Antiferromagnetic spin-1 bosons on the square–octagon lattice at filling 1

Each site of the infinite square–octagon lattice (the 4.8.8 tiling, whose squares are joined by link bonds) holds any number of spin-1 bosons, with Cartesian components a, b, c, total number n and total spin S. A site has 2 square bonds and 1 link bond.
H = −Σ_square K_ij − ¼ Σ_link K_ij + Σ u_i, with K_ij = a_i†a_j + b_i†b_j + c_i†c_j + h.c. and u = 6n(n − 1) + 3(S² − 2n).
Bound e, the lowest energy per site at mean density ⟨n⟩ = 1.

Bounds and percentage ranges are rounded outwards (lower ends down, upper ends up). Gaps and other percentages come from the printed numbers.

Anderson's bound writes H as a sum of overlapping cluster Hamiltonians h, each at least its lowest level. Single bonds need no chemical potential here. Each h conserves N = Σ n, so small N can be diagonalized (levels at or near the minimum are rounded down, to certified floors). For the tail of large N, h is bounded by a sum of one-site floors, since ±K_ij ≤ n_i + n_j, and S² ≥ 0 gives u ≥ −12n + 6n².
A square bond has h = −K₁₂ + (4/9)(u₁ + u₂). For N = 0…4 the lowest levels are 0, −1, −2.0001, −1.11, −0.618. For whole n the floor is (8/3)n² − (19/3)n ≥ 8n − 19 on each end, so h ≥ 8N − 38, which is at least 2 from N = 5 on.
A link bond has 1/4 times the h of a square bond.
So e ≥ −2.0001 + 1/2 × (−0.5001) ≥ −2.251.

Trial states bound e from above. The best Gutzwiller product of one-site states that was found has probabilities P(0), P(1), … ≈ 0.247, 0.508, 0.243, 0.002, <0.001, … with a condensate amplitude of 0.73. From its unrounded amplitudes, on-site energy 0.132 and hopping −1.183 give e ≤ −1.051. Products of clusters of 2 sites, holding 1/2 of the square bonds, give −1.169.

In the table, a cluster's bonds first have equal weights within a class, each with its share of its ends. Then each u, n and bond gets its own weight. The chemical potential is optimized for every entry. Sectors up to the listed N (lower for a row's smaller clusters) are certified one by one, on symmetric states, which hold the lowest level by Perron–Frobenius. A star is all the bonds at one site. Gaps from the reweighted bounds to −1.169 are relative to T = 1.28, the size of the hopping energy in the cluster product.
clusters | sites | N ≤ | states in the largest sector | e ≥ (equal) | e ≥ (reweighted) | gap | seconds
bonds | 2, 2 | 11 | 2184 | −2.251 | −2.251 | 85% | 0.4
pairs of adjacent bonds of one class + link bonds | 3, 2 | 8 | 6582 | −1.703 | −1.693 | 41% | 0.6
stars | 4 | 10 | 181974 | −1.568 | −1.567 | 31% | 24
4-rings + link bonds | 4, 2 | 10 | 46992 | −1.677 | −1.667 | 39% | 4

For the stars, leaving the weights of n or of u unoptimized gives −1.567 or −1.568. With all weights free, also making equivalent sites agree on every P(n) up to n = 4 gives −1.566. At the reweighted optimum (−1.567) the 4-site cluster has N = 4, and P(n) ≈ 0.249, 0.503, 0.246, 0.002, <0.001, … on a site of degree 3, against 0.250, 0.502, 0.246, 0.002, <0.001, … in the cluster product. Thus −1.566 ≤ e ≤ −1.169, and the Gutzwiller bound is too high by 9.2% to 41% of T.

With the hopping scaled by s, using reweighted pairs of adjacent bonds of one class + link bonds:
s | e ≥ | Gutzwiller e ≤
1/4 | −0.409 | −0.239
1/2 | −0.827 | −0.493
3/4 | −1.255 | −0.764
5/4 | −2.139 | −1.355
3/2 | −2.594 | −1.678
2 | −3.528 | −2.375
As e is concave in s, the true hopping energy at s = 1 is at least (−3.528 + 1.169)/1 = −2.359 and at most (−1.169 + 0.409)/0.75 < −1.013.